Testing the correlations of five spins 1

Let Cᵢⱼ = ⟨Sᵢ·Sⱼ⟩, with ħ = 1. Does any state have these values?
  (a) C₁₂ = −0.3, C₁₃ = −0.3, C₁₄ = 0.1, C₁₅ = −1.5, C₂₃ = 0.1, C₂₄ = −1.5, C₂₅ = 0.3, C₃₄ = −0.3, C₃₅ = 0.3, C₄₅ = −0.3
  (b) C₁₂ = −0.3, C₁₃ = −0.6, C₁₄ = −0.7, C₁₅ = −0.7, C₂₃ = −0.5, C₂₄ = −1.1, C₂₅ = 0, C₃₄ = −0.4, C₃₅ = −1.1, C₄₅ = 0.3
  (c) C₁₂ = 0.4, C₁₃ = −0.9, C₁₄ = −1.2, C₁₅ = −1.4, C₂₃ = −0.9, C₂₄ = −0.5, C₂₅ = −0.6, C₃₄ = 0.3, C₃₅ = −0.7, C₄₅ = 0.5

(a) Each lies in a pair's range, [−2, 1]. The total spin S of a group fixes Σ Sᵢ·Sⱼ over its pairs at [S(S+1) − Σ s(s+1)]/2, and two groups with largest spins a ≥ b have a scalar product of at least −b(a + 1). So sums of C have floors, which the tables test on each group of sites.

For three sites, the sum over all pairs is at least (0 − 3·2)/2, at S = 0. The sum from each site in turn to the rest, such as C₁₂ + C₁₃, is at least (−1)·3.
sites | all pairs ≥ −3 | each site with the rest ≥ −3
1 2 3 | −0.5 | −0.6, −0.2, −0.2
1 2 4 | −1.7 | −0.2, −1.8, −1.4
1 2 5 | −1.5 | −1.8, 0, −1.2
1 3 4 | −0.5 | −0.2, −0.6, −0.2
1 3 5 | −1.5 | −1.8, 0, −1.2
1 4 5 | −1.7 | −1.4, −0.2, −1.8
2 3 4 | −1.7 | −1.4, −0.2, −1.8
2 3 5 | 0.7 | 0.4, 0.4, 0.6
2 4 5 | −1.5 | −1.2, −1.8, 0
3 4 5 | −0.3 | 0, −0.6, 0

For four sites, the sum over all pairs is at least (0 − 4·2)/2, at S = 0. The sum from each site in turn to the rest, such as C₁₂ + C₁₃ + C₁₄, is at least (−1)·4. The three ways of splitting them into two pairs give sums such as C₁₃ + C₁₄ + C₂₃ + C₂₄, of at least (−2)·3.
sites | all pairs ≥ −4 | each site with the rest ≥ −4 | two against two ≥ −6
1 2 3 4 | −2.2 | −0.5, −1.7, −0.5, −1.7 | −1.6, −0.4, −2.4
1 2 3 5 | −1.4 | −2.1, 0.1, 0.1, −0.9 | −1.4, −1.4, 0
1 2 4 5 | −3.2 | −1.7, −1.5, −1.7, −1.5 | −2.6, −3.6, −0.2
1 3 4 5 | −2 | −1.7, −0.3, −0.5, −1.5 | −1.4, −2.4, −0.2
2 3 4 5 | −1.4 | −1.1, 0.1, −2.1, 0.3 | −1.2, −0.2, −1.4

For five sites, the sum over all pairs is at least (0 − 5·2)/2, at S = 0. The sum from each site in turn to the rest, such as C₁₂ + C₁₃ + C₁₄ + C₁₅, is at least (−1)·5.
sites | all pairs ≥ −5 | each site with the rest ≥ −5
1 2 3 4 5 | −3.4 | −2, −1.4, −0.2, −2, −1.2

All pass, which alone proves nothing. They belong to the mixture of 60% (1,5)(2,4)↑₃, 30% ↓₁↑₂↑₃↓₄↑₅ and 10% (1,4)(2,3)↑₅, where (i,j) is a singlet and an arrow a fully polarized spin.

(b) Each lies in a pair's range, [−2, 1].

sites | all pairs ≥ −3 | each site with the rest ≥ −3
1 2 3 | −1.4 | −0.9, −0.8, −1.1
1 2 4 | −2.1 | −1, −1.4, −1.8
1 2 5 | −1 | −1, −0.3, −0.7
1 3 4 | −1.7 | −1.3, −1, −1.1
1 3 5 | −2.4 | −1.3, −1.7, −1.8
1 4 5 | −1.1 | −1.4, −0.4, −0.4
2 3 4 | −2 | −1.6, −0.9, −1.5
2 3 5 | −1.6 | −0.5, −1.6, −1.1
2 4 5 | −0.8 | −1.1, −0.8, 0.3
3 4 5 | −1.2 | −1.5, −0.1, −0.8

sites | all pairs ≥ −4 | each site with the rest ≥ −4 | two against two ≥ −6
1 2 3 4 | −3.6 | −1.6, −1.9, −1.5, −2.2 | −2.9, −1.9, −2.4
1 2 3 5 | −3.2 | −1.6, −0.8, −2.2, −1.8 | −1.8, −2.6, −2
1 2 4 5 | −2.5 | −1.7, −1.4, −1.5, −0.4 | −2.5, −1.8, −0.7
1 3 4 5 | −3.2 | −2, −2.1, −0.8, −1.5 | −2.9, −1.4, −2.1
2 3 4 5 | −2.8 | −1.6, −2, −1.2, −0.8 | −2.6, −0.6, −2.4

sites | all pairs ≥ −5 | each site with the rest ≥ −5
1 2 3 4 5 | −5.1 | −2.3, −1.9, −2.6, −1.9, −1.5

So no state has them: C₁₂ + C₁₃ + C₁₄ + C₁₅ + C₂₃ + C₂₄ + C₂₅ + C₃₄ + C₃₅ + C₄₅ = −0.3 − 0.6 − 0.7 − 0.7 − 0.5 − 1.1 − 0.4 − 1.1 + 0.3 = −5.1 is 2.0% beyond its floor.

(c) Each lies in a pair's range, [−2, 1].

sites | all pairs ≥ −3 | each site with the rest ≥ −3
1 2 3 | −1.4 | −0.5, −0.5, −1.8
1 2 4 | −1.3 | −0.8, −0.1, −1.7
1 2 5 | −1.6 | −1, −0.2, −2
1 3 4 | −1.8 | −2.1, −0.6, −0.9
1 3 5 | −3 | −2.3, −1.6, −2.1
1 4 5 | −2.1 | −2.6, −0.7, −0.9
2 3 4 | −1.1 | −1.4, −0.6, −0.2
2 3 5 | −2.2 | −1.5, −1.6, −1.3
2 4 5 | −0.6 | −1.1, 0, −0.1
3 4 5 | 0.1 | −0.4, 0.8, −0.2

sites | all pairs ≥ −4 | each site with the rest ≥ −4 | two against two ≥ −6
1 2 3 4 | −2.8 | −1.7, −1, −1.5, −1.4 | −3.5, −1.4, −0.7
1 2 3 5 | −4.1 | −1.9, −1.1, −2.5, −2.7 | −3.8, −2.6, −1.8
1 2 4 5 | −2.8 | −2.2, −0.7, −1.2, −1.5 | −3.7, −1, −0.9
1 3 4 5 | −3.4 | −3.5, −1.3, −0.4, −1.6 | −3, −1.5, −2.3
2 3 4 5 | −1.9 | −2, −1.3, 0.3, −0.8 | −1.5, −0.7, −1.6

So no state has them: C₁₂ + C₁₃ + C₁₅ + C₂₃ + C₂₅ + C₃₅ = 0.4 − 0.9 − 1.4 − 0.9 − 0.6 − 0.7 = −4.1 is 2.5% beyond its floor.